Lower bounds from smaller clusters, for p π⁺ π⁻ μ⁻

Four point charges move in continuous three-dimensional space, with H = Σ pᵢ²/2mᵢ + Σᵢ<ⱼ qᵢqⱼ/rᵢⱼ and ħ = 1. Particles 1 to 4 are p, π⁺, π⁻, μ⁻, with charges +1, +1, −1, −1 and masses 8.88, 1.321, 1.321, 1 in muon masses, so that energies are in muonic hartree. Only Coulomb forces act, and nothing decays. E is the bottom of the spectrum, at zero total momentum. Labels such as 13 name groups of particles. Bound E by splitting H.

Bounds are rounded outwards (lower ones down, upper ones up), with each ν in the sums over pairs rounded down. Gaps, and percentages of them, come from the printed numbers.

If H is split into pieces, E is at least the sum of their ground energies. An attraction −g/r with kinetic energy νk²/2, where the momentum k is conjugate to the separation, has the ground energy −g²/(2ν). An isolated pair has ν = 1/mᵢ + 1/mⱼ:
attracting pairs | g | ν | energy alone
13 | 1 | 1/8.88 + 1/1.321 | −0.5750
14 | 1 | 1/8.88 + 1 | −0.4494
23 | 1 | 1/1.321 + 1/1.321 | −0.3303
24 | 1 | 1/1.321 + 1 | −0.2846

Drop the repulsions (12, 34) and divide each particle's kinetic energy equally among its attractions. Rounded down, the pairs get ν₁₃ = 0.4348; ν₁₄ = 0.5563; ν₂₃ = 0.7570; ν₂₄ = 0.8785, so E ≥ −½[1/0.4348 + 1/0.5563 + 1/0.7570 + 1/0.8785] ≥ −3.2785. Better, particle 1 gives 0.55 to 13 and 0.45 to 14; 2 gives 0.65 to 23 and 0.35 to 24; 3 gives 0.79 to 13 and 0.21 to 23; 4 gives 0.61 to 14 and 0.39 to 24. Then ν₁₃ = 0.6599; ν₁₄ = 0.6606; ν₂₃ = 0.6510; ν₂₄ = 0.6549, and E ≥ −½[1/0.6599 + 1/0.6606 + 1/0.6510 + 1/0.6549] ≥ −3.0462.

At zero total momentum p₁ can be eliminated, and any combination Σcₙpₙ with cⱼ − cᵢ = 1 (and c₁ = 0) is conjugate to the separation of i and j. A semidefinite program picks
k₁₃ = 0.353p₂ + p₃ + 0.154p₄, ν₁₃ = 0.724
k₁₄ = 0.292p₂ + 0.112p₃ + p₄, ν₁₄ = 0.85
k₂₃ = −0.644p₂ + 0.356p₃ − 0.136p₄, ν₂₃ = 0.977
k₂₄ = −0.535p₂ − 0.095p₃ + 0.465p₄, ν₂₄ = 1.049
To three decimals, Σνk² is 0.868p₂² + 0.868p₃² + 1.112p₄² + 0.225p₂·p₃ + 0.224p₂·p₄ + 0.226p₃·p₄, and twice the kinetic energy is 0.87p₂² + 0.87p₃² + 1.113p₄² + 0.225p₂·p₃ + 0.225p₂·p₄ + 0.225p₃·p₄. Unrounded, the latter minus the former is positive semidefinite. So E ≥ −½[1/0.724 + 1/0.85 + 1/0.977 + 1/1.049] ≥ −2.2673.

A triple can also keep part of a repulsion. Each takes a positive part of the kinetic form, which fixes its three ν (rounded here, with their shares of the isolated values; the rest of each is spent in triples that lack that pair). Its energy is at least inf (hφ)/φ for its Hamiltonian h and any φ > 0 (Barta). Here log φ is a polynomial of 255 terms in compactified distances, and Bernstein expansions verify the infimum. With optimized shares:
134: potential −0.55/r₁₃ − 0.64/r₁₄ + 0.63/r₃₄, with ν₁₃ = 0.4316 (50%), ν₁₄ = 0.5692 (51%), ν₃₄ = 0.5224 (30%). Its pair 14 alone would have −0.3598, and the triple is above −0.36369.
234: potential −0.33/r₂₃ − 0.44/r₂₄ + 0.37/r₃₄, with ν₂₃ = 0.4974 (33%), ν₂₄ = 0.6876 (39%), ν₃₄ = 0.0394 (2.2%). Its pair 24 alone would have −0.1408, and the triple is above −0.14780.
123: potential −0.45/r₁₃ − 0.67/r₂₃ + 0.6/r₁₂, with ν₁₃ = 0.4286 (49%), ν₂₃ = 0.8270 (55%), ν₁₂ = 0.1122 (13%). Its pair 23 alone would have −0.2714, and the triple is above −0.27305.
124: potential −0.36/r₁₄ − 0.56/r₂₄ + 0.4/r₁₂, with ν₁₄ = 0.4928 (44%), ν₂₄ = 0.8575 (49%), ν₁₂ = 0.0884 (10%). Its pair 24 alone would have −0.1829, and the triple is above −0.19669.
So E ≥ −0.36369 − 0.14780 − 0.27305 − 0.19669 ≥ −0.9813.

Alternatively, keep all six forces. At each distance R of its nuclei, a hydrogen molecule's electrons lie above the clamped curve W(R), which includes 1/R and is bounded below separately. Let −ε(s) be the resulting lower bound on the nuclear motion sk²/2 + W, so that ε(0) = 1.1746. Let 3 and 4 play the molecule's electrons, with an inverse mass of at least a = 0.757, and keep only the relative motion of 1 and 2, whose inverse masses, rounded down, add up to ν = 0.8696. Scaling gives s = ν/a ≥ 1.1, and E ≥ −ε/a = −1.0118/0.757 ≥ −1.3366. Better, give a share θ of the whole potential to this molecule, with a = 0.757, and the rest to a second, of opposite charges, in which 1 and 2 play the electrons, with inverse mass b = 0.1126. What is left lets the nuclei vibrate with s = (0.8696 − 2b)/a ≥ 0.85 and (1.757 − 2a)/b ≥ 2.1. So E ≥ −1.0118θ²/a − 1.0118(1 − θ)²/b, whose maximum, near θ = 0.871, is at least −1.1636. The value ε = 1.0118 isn't set by the well, but is all that is proved about W beyond R = 170.

From above, 200 correlated Gaussians give E ≤ −0.8675, in ball arithmetic. Relative to that energy:
pieces | E ≥ | gap | seconds
pairs, equal shares | −3.2785 | 278% | –
pairs, tuned shares | −3.0462 | 251% | –
pairs, mixed momenta | −2.2673 | 161% | 0.03
triples | −0.9813 | 13% | 72
one hydrogen molecule | −1.3366 | 54% | –
two hydrogen molecules | −1.1636 | 34% | –
Thus −0.9813 ≤ E ≤ −0.8675, from the row for triples. Triples close 92% of the gap that pairs leave.

The rest is uncertified. The triples' own trial energies add up to −0.9741, so up to about 6.3% of their gap comes from bounding them, and the rest from the splitting. With the repulsions dropped, the best triples would give about −2.19. In the Gaussian state the repulsion is 0.318 (12) and 0.319 (34), or 46% of the pairs' gap of 1.3998. Each triple's mean in that state exceeds its bound. The last column is the loss, relative to |E|, of the best splitting without that triple and its copies.
triple | mean | excess, over all copies | loss without it
134 | −0.32969 | 0.03400 | 24%
234 | −0.11875 | 0.02905 | 14%
123 | −0.24688 | 0.02617 | 27%
124 | −0.17228 | 0.02441 | 18%

The relaxations' optimal ⟨1/r⟩, beside the Gaussian state's:
pairs | coupling | pairs' optimum | triples' optimum | Gaussians
12 | +1 | dropped | 0.35 | 0.318
13 | −1 | 1.38 | 0.89 | 1.03
14 | −1 | 1.18 | 0.66 | 0.440
23 | −1 | 1.02 | 0.52 | 0.369
24 | −1 | 0.953 | 0.53 | 0.535
34 | +1 | dropped | 0.30 | 0.319